Three lower bounds compared for a sextic potential on the line

(a) A particle on the line has H = −d²/dx² + V with V = 2x⁶ + x⁴/2 + x² (ħ²/2m = 1). E₀ is its lowest energy. Bound E₀ by a solvable potential, by a factorization and by Temple's inequality.
(b) As in (a), with V = 2x⁶ + 4x⁴ + x².

Bounds are rounded outwards (lower ones down, upper ones up). Gaps, percentages and ratios of misses come from the rounded numbers as printed.

(a) The ground state has no node, so work among even states. By symmetry all formulas are written for x > 0.

The harmonic potential V₀ = 9x²/4 has levels eₙ = (3/2)(4n + 1). Since
  V − V₀ + 1/3 = 2x⁶ + x⁴/2 − 5x²/4 + 1/3 = 2x²(x² − 1/2)² + (5/2)(x² − 7/20)² + 13/480 ≥ 0
min–max gives E₀ ≥ 3/2 − 1/3 = 7/6.

For real W(x), integrating ‖ψ′ + Wψ‖² by parts gives H = A†A + U, with A = d/dx + W and U = V + W′ − W² (W(0) = 0 leaves no boundary term). As A†A ≥ 0, E₀ ≥ inf U, and a number lies under U if the difference can be written with no negative term. With W = bx³ + ax, U = (2 − b²)x⁶ + (1/2 − 2ab)x⁴ + (−a² + 3b + 1)x² + a, and inf U is largest near a = 1.62 and b = 0.765. For W = 37x³/50 + 81x/50,
  W′ = 111x²/50 + 81/50 and W² = 1369x⁶/2500 + 2997x⁴/1250 + 6561x²/2500
  U = 3631x⁶/2500 − 1186x⁴/625 + 1489x²/2500 + 81/50
  U − 8/5 = (x² − 2/3)²(3631x²/2500 + 73/1875) + x²/500 + 91/33750 ≥ 0
so E₀ ≥ 8/5 = 1.6.

Let E₁ be the next level in this sector. The harmonic potential V₀ = 9x² has levels eₙ = 3(4n + 1). Since
  V − V₀ + 45/8 = 2x⁶ + x⁴/2 − 8x² + 45/8 = (x² − 1)²(2x² + 5/2) + 2(x² − 5/4)² ≥ 0
min–max gives E₁ ≥ 15 − 45/8 = 75/8. If E₁ ≥ ρ, then (H − E₀)(H − ρ) ≥ 0, so a state of mean energy η < ρ and variance σ² gives Temple's bounds η − σ²/(ρ − η) ≤ E₀ ≤ η.

For ψ = φ = e^(−3x²/2), (H − 3)ψ = (2x⁶ + x⁴/2 − 8x²)φ. Averaging over the normalized φ², ⟨xⁿ⁺²⟩/⟨xⁿ⟩ = (n + 1)/6, so ⟨x²⟩ = 1/6, ⟨x⁴⟩ = 1/12, ⟨x⁶⟩ = 5/72, ⟨x⁸⟩ = 35/432, ⟨x¹⁰⟩ = 35/288 and ⟨x¹²⟩ = 385/1728. Then
  (ψ, (H − 3)ψ) = ⟨2x⁶ + x⁴/2 − 8x²⟩ = 5/36 + 1/24 − 4/3 = −83/72
  ‖(H − 3)ψ‖² = ⟨4x¹² + 2x¹⁰ − 127x⁸/4 − 8x⁶ + 64x⁴⟩ = 385/432 + 35/144 − 4445/1728 − 5/9 + 16/3 = 5771/1728
so η = 3 − 83/72 = 133/72 and σ² = 5771/1728 − (83/72)² = 1303/648. Thus E₀ ≥ 133/72 − (1303/648)/(75/8 − 133/72) = 10277/6504 > 1.580.

So 1.600 ≤ E₀ ≤ 1.848, a gap of 15% of the zero-point energy. Numerically (uncertified) E₀ ≈ 1.6822. On the same scale the lower bounds 1.166, 1.600 and 1.580 miss it by 31%, 4.9% and 6.1%, and the upper by 9.9%. Here the factorization comes 0.1022/0.0822 ≈ 1.2 times closer than Temple's inequality.

(b) The harmonic potential V₀ = 4x² has levels eₙ = 2(4n + 1). Since
  V − V₀ + 1/2 = 2x⁶ + 4x⁴ − 3x² + 1/2 = 2x²(x² − 1/4)² + 5(x² − 5/16)² + 3/256 ≥ 0
min–max gives E₀ ≥ 2 − 1/2 = 3/2.

With W = bx³ + ax, U = (2 − b²)x⁶ + (4 − 2ab)x⁴ + (−a² + 3b + 1)x² + a, and inf U is largest near a = 2.06 and b = 1.15. For W = 29x³/25 + 103x/50,
  W′ = 87x²/25 + 103/50 and W² = 841x⁶/625 + 2987x⁴/625 + 10609x²/2500
  U = 409x⁶/625 − 487x⁴/625 + 591x²/2500 + 103/50
  U − 103/50 = 409x⁶/625 − 487x⁴/625 + 591x²/2500 = (409/625)x²(x² − 487/818)² + 91x²/20450 ≥ 0
so E₀ ≥ 103/50 = 2.06.

The harmonic potential V₀ = 9x² has levels eₙ = 3(4n + 1). Since
  V − V₀ + 3 = 2x⁶ + 4x⁴ − 8x² + 3 = (x² − 2/3)²(2x² + 20/3) + 1/27 ≥ 0
min–max gives E₁ ≥ 15 − 3 = 12.

For ψ = φ = e^(−3x²/2), (H − 3)ψ = (2x⁶ + 4x⁴ − 8x²)φ. Averaging over the normalized φ², ⟨xⁿ⁺²⟩/⟨xⁿ⟩ = (n + 1)/6, so ⟨x²⟩ = 1/6, ⟨x⁴⟩ = 1/12, ⟨x⁶⟩ = 5/72, ⟨x⁸⟩ = 35/432, ⟨x¹⁰⟩ = 35/288 and ⟨x¹²⟩ = 385/1728. Then
  (ψ, (H − 3)ψ) = ⟨2x⁶ + 4x⁴ − 8x²⟩ = 5/36 + 1/3 − 4/3 = −31/36
  ‖(H − 3)ψ‖² = ⟨4x¹² + 16x¹⁰ − 16x⁸ − 64x⁶ + 64x⁴⟩ = 385/432 + 35/18 − 35/27 − 40/9 + 16/3 = 1049/432
so η = 3 − 31/36 = 77/36 and σ² = 1049/432 − (31/36)² = 1093/648. Thus E₀ ≥ 77/36 − (1093/648)/(12 − 77/36) = 8383/4260 > 1.967.

So 2.060 ≤ E₀ ≤ 2.139, a gap of 3.8% of the zero-point energy. Numerically (uncertified) E₀ ≈ 2.0783. On the same scale the lower bounds 1.500, 2.060 and 1.967 miss it by 28%, 0.88% and 5.4%, and the upper by 2.9%. Here the factorization comes 0.1113/0.0183 ≈ 6.1 times closer than Temple's inequality.